Umbrella motion of 3,5-difluoroaniline

Let x measure the pyramidal distortion at N in 3,5-difluoroaniline (SMILES Nc1cc(F)cc(F)c1), as mass-weighted distance from planarity along a relaxed path, in units of 0.62 √u Å. In cm⁻¹, on the whole line,

H = −43.9 d²/dx² + V, V = −1171.1x² + 855.8x⁴.

V was fitted to MP2/def2-TZVP energies for |x| ≤ 1.0 (rms error 4 cm⁻¹); the rounded numbers define H. Bound the lowest even and odd levels, E₀ and E₁, and their difference δ. All claims are about this model, not about experiment.

Bounds, including derived ones and any figure marked "at most", are rounded outwards (lower ones down, upper ones up). Widths, ratios and the percentage come from the printed numbers.

V has minima of −400.6 at x = ±0.827, with harmonic quantum 641.3. A tangent to V as a function of x² is an oscillator that lies under it:

V ≈ −415.8 + 21.8852x² + 855.8(x² − 0.697)².

Dropping the last term gives E₀ ≥ −385, from −415.8 + √(43.9·21.8852). That falls short of the best upper bound below by 94% of the zero-point energy, 246.9. The tangent at x² = 0.78 gives E₁ ≥ −267, from −520.7 + 3√(43.9·163.948).

Bazley and Fox keep part of what was dropped: R² ≥ RPR for any projector P. For that take

V = −5785.208 + 3279.06x² + 855.8(x² − 2.6)².

Its oscillator has states |n⟩ at −5785.208 + 379.408(2n + 1), and R = x² − 2.6 has ⟨n|R|n⟩ = 0.05785(2n + 1) − 2.6 and ⟨n + 2|R|n⟩ = 0.05785√((n + 1)(n + 2)). The rest of V is 855.8R². With P on the first N states of a given parity, only finitely many levels move. For N = 1, R|0⟩ = −2.542|0⟩ + 0.08182|2⟩, so the even block is

[124.8, −178.0; −178.0, −3882.4],

with lowest eigenvalue at least −3891; the first unmoved even level is −2371. The smaller of the two bounds E₀, and is still below the tangent bound. Upper ends in the table are Ritz values in the same N + 1 states.

N | E₀ | E₁ | δ | width/final δ | time
1 | [−3891, −24] | [−3137, 89] | [−3113, 3980] | 99 | 10 ms
2 | [−2388, −107] | [−1646, −39] | [−1539, 2349] | 54 | 7 ms
4 | [−155.0, −153.3] | [−82.96, −82.13] | [70.3, 72.9] | 0.036 | 8 ms
6 | [−153.773, −153.710] | [−82.223, −82.205] | [71.487, 71.568] | 0.0011 | 10 ms
8 | [−153.71534, −153.71490] | [−82.20703, −82.20679] | [71.50787, 71.50855] | 9.5×10⁻⁶ | 10 ms
10 | [−153.7149419, −153.7149384] | [−82.2068174, −82.2068150] | [71.508121, 71.508127] | 8.4×10⁻⁸ | 10 ms

The two brackets separate at N = 4. At N = 4 the lower bound on E₀ is off by at most 1.3 and the upper one by at most 0.42. The last row also gives E₂ in [280.74904, 280.74907] and E₃ in [618.03528, 618.03535]. Since E₀ < V(0) = 0, the ground state of 3,5-difluoroaniline dips at planarity; the higher eigenvalues of the last row's matrices show that exactly 2 levels lie below the barrier. E₃ − E₂ is 4.7 times δ. The semiclassical estimate 641.3·exp(−0.565)/√(eπ) = 125, with the barrier integral at the harmonic level, is 1.75 times δ.

With the same V and other masses, and R chosen afresh for each:

change | kinetic coefficient | N | E₀ | δ | lower end/71.508121
D for H on N | 25 | 10 | [−193.531, −193.530] | [24.362, 24.363] | 0.341
T for H on N | 18.4 | 10 | [−215.234, −215.233] | [11.605, 11.606] | 0.162

Gaps and ratios use the printed bounds unless stated. Intermediate decimals and uncertified values are each rounded from full precision. The final bounds are the row N = 10, and the worked block is the row N = 1.